Bounds on the magnetization curve of the mixed-spin (1, 1/2) Heisenberg antiferromagnet on the square-kagome lattice with centred triangles, J = (3/4, 1/4, 3/4, 1)

Spins 1 (A sites) and 1/2 (B and C sites) sit on the infinite square-kagome lattice with centred triangles. Its 2D cell has ten sites (A1, A2, B1 to B4, C1 to C4), and B3(0,−1) is B3 shifted by (0,−1) cells. Each cell's 24 bonds form four symmetry classes:
class 1, J₁ = 3/4: A1–B1, A1–B2, A1–B3(0,−1), A1–B4(0,−1), A2–B1(1,0), A2–B2, A2–B3, A2–B4(1,0) (making a connected net)
class 2, J₂ = 1/4: B1–B2, B1–B4, B2–B3, B3–B4 (making squares)
class 3, J₃ = 3/4: A1–C1, A1–C2(0,−1), A2–C3(1,0), A2–C4 (spokes, making three-site paths)
class 4, J₄ = 1: B1–C1, B1–C3, B2–C1, B2–C4, B3–C2, B3–C4, B4–C2, B4–C3 (spokes, making octagons)
H = Σ J Sᵢ·Sⱼ − h Σ Sᶻᵢ counts each bond once, with ħ = 1. Bound the ground-state energy per site e at every h ≥ 0, and the field h* at which all spins become polarized.

Decimal bounds and ranges are rounded outwards (lower ends down, upper ends up), the cone's coefficient of sin²θ up and its highest h down. Gaps and the trial energy's size come from the rounded bounds.

Let c₁, c₂, c₃, c₄ be the mean of ⟨S·S⟩ over each class, and m that of ⟨Sᶻ⟩, which by site letter is m = (1/5)m(A) + (2/5)m(B) + (2/5)m(C). Then e = (3/5)c₁ + (1/10)c₂ + (3/10)c₃ + (4/5)c₄ − hm. A piece with total spin T has Tᶻ ≤ T, so any rising line under its levels, plotted against T, is an operator inequality in Tᶻ. Averaged over the piece's symmetry copies, it holds for these means in any state. S₁, S₂, … are a piece's spins as listed, and a sum of spins shares its letter with its quantum number.

The bond B1–A1 has levels −1, 1/2 at T = 1/2, 3/2, so c₁ ≥ max[−1, (3/2)m(A) + (3/2)m(B) − 7/4].
The bond B1–B2 has levels −3/4, 1/4 at T = 0, 1, so c₂ ≥ max[−3/4, 2m(B) − 3/4].
The bond C1–A1 likewise gives c₃ ≥ max[−1, (3/2)m(A) + (3/2)m(C) − 7/4].
The bond B1–C1 likewise gives c₄ ≥ max[−3/4, m(B) + m(C) − 3/4].
(a) On the tetrahedron {B1, B2, C1, A1}, T = S₁+S₂+S₃+S₄ gives S₁·S₂ + S₁·S₃ + S₁·S₄ + S₂·S₃ + S₂·S₄ + S₃·S₄ = (1/2)T(T+1) − 17/8. Its lowest level for each T is −7/4, −1/4, 9/4 at T = 1/2, 3/2, 5/2, and Tᶻ averages to m(A) + 2m(B) + m(C). So
  2c₁ + c₂ + c₃ + 2c₄ ≥ max[−7/4, (3/2)m(A) + 3m(B) + (3/2)m(C) − 5/2, (5/2)m(A) + 5m(B) + (5/2)m(C) − 4].
(b) On the two-arm star {B1, C1, C3}, K = S₂+S₃ and T = S₁+K give S₁·K = (1/2)T(T+1) − (1/2)K(K+1) − 3/8. Its lowest level for each T is −1, 1/2 at T = 1/2, 3/2, and Tᶻ averages to m(B) + 2m(C). So
  2c₄ ≥ max[−1, (3/2)m(B) + 3m(C) − 7/4].

Minimizing e under these, with c₁ ≤ 1/2, c₂ ≤ 1/4, c₃ ≤ 1/2, c₄ ≤ 1/4, |m(A)| ≤ 1, |m(B)| ≤ 1/2 and |m(C)| ≤ 1/2, gives a broken line:
h | optimal c₁, c₂, c₃, c₄ | optimal m(A), m(B), m(C) | e ≥
0 to 21/8 | −3/4, 1/4, 1/2, −1/2 | 1, −1/2, 1/2 | −27/40 − (1/5)h
21/8 to 11/4 | −1/2, 1/4, 1/2, −1/4 | 1, −1/6, 1/2 | −13/40 − (1/3)h
11/4 to 49/12 | −1/3, 1/4, 1/3, −1/12 | 8/9, 1/18, 1/2 | −17/120 − (2/5)h
above 49/12 | 1/2, 1/4, 1/2, 1/4 | 1, 1/2, 1/2 | 27/40 − (3/5)h
As e is concave in h, and its slope is at least −3/5, only the corners need proof, each by a positive combination of the inequalities:
  h = 0: e = (1/5)(−c₂) + (3/10)(2c₁ + c₂ + c₃ + 2c₄) + (1/5)c₄ ≥ −1/20 − 21/40 − 1/10 = −27/40
  h = 21/8: e = (3/40)(−m(A)) + (3/10)(−m(C)) + (1/5)(−c₂) + (3/20)(4c₁ + 2c₂ + 2c₃ + 4c₄ − 3m(A) − 6m(B) − 3m(C)) + (1/20)(4c₄ − 3m(B) − 6m(C)) ≥ −3/40 − 3/20 − 1/20 − 3/4 − 7/40 = −6/5
  h = 11/4: e = (1/4)(−m(C)) + (1/30)(2c₁ − 3m(A) − 3m(B)) + (1/6)(−c₂) + (1/60)(2c₃ − 3m(A) − 3m(C)) + (2/15)(4c₁ + 2c₂ + 2c₃ + 4c₄ − 3m(A) − 6m(B) − 3m(C)) + (1/15)(4c₄ − 3m(B) − 6m(C)) ≥ −1/8 − 7/60 − 1/24 − 7/120 − 2/3 − 7/30 = −149/120
  h = 49/12: e = (31/60)(−m(C)) + (1/30)(2c₁ − 3m(A) − 3m(B)) + (1/6)(−c₂) + (1/60)(2c₃ − 3m(A) − 3m(C)) + (2/15)(4c₁ + 2c₂ + 2c₃ + 4c₄ − 5m(A) − 10m(B) − 5m(C)) + (1/15)(4c₄ − 3m(B) − 6m(C)) ≥ −31/120 − 7/60 − 1/24 − 7/120 − 16/15 − 7/30 = −71/40

Trial states give upper bounds. In the cone state the spins have azimuth 0° at A1, 0° at A2, 150° at B1, 150° at B2, 150° at B3, 150° at B4, 285° at C1, 285° at C2, 285° at C3, 285° at C4 in every cell, and one polar angle θ. So e ≤ −0.3374 sin²θ + (27/40) cos²θ − (3/5)h cos θ, which is least at cos θ ≈ 0.2963 h, up to 1.
State 1 has each class-2 square at its lowest level with T = Tᶻ = 0, and the other spins up: c₁ = 0, c₂ = −1/2, c₃ = 1/2, c₄ = 0 and m = 2/5, so e ≤ 1/10 − (2/5)h.
State 2 has all spins up: c₁ = 1/2, c₂ = 1/4, c₃ = 1/2, c₄ = 1/4 and m = 3/5, so e ≤ 27/40 − (3/5)h.

The pieces are added one at a time below. Gaps are relative to 0.337, the size of the trial energy at h = 0. The last column is what the inequalities allow once e is at most the trial energy, before that is rounded.
h | e ≥ from bonds | with (a) | with (b) | e ≤ | gap | m over its saturated value
0 | −1.575 | −0.725 | −0.675 | −0.337 (cone) | 100% | ≤ 0.55
1 | −1.675 | −0.925 | −0.875 | −0.426 (cone) | 133% | ≤ 0.73
2 | −1.775 | −1.125 | −1.075 | −0.700 (state 1) | 111% | 0.02 to 0.86
3 | −1.875 | −1.375 | −1.342 | −1.137 (cone) | 61% | 0.25 to 0.99
4 | −2.275 | −1.775 | −1.742 | −1.725 (state 2) | 5.0% | 0.64 to 1.00

Above h = 49/12 the lower bound equals the polarized state's energy, so h* ≤ 49/12. The cone is lower than that state up to h = 3.374. Small tilts εu, with u = −4, −4, 5, 5, 5, 5, −1, −1, −1, −1 on A1, A2, B1, B2, B3, B4, C1, C2, C3, C4, do better. As Σ(uᵢ − uⱼ)² is 648, 0, 36 and 288 by class, they change a cell's energy by ε²/2 times hΣSᵢuᵢ² − ΣJSᵢSⱼ(uᵢ − uⱼ)² = 84h − 657/2, which is negative for h < 219/56. So 3.910 ≤ h* ≤ 4.084.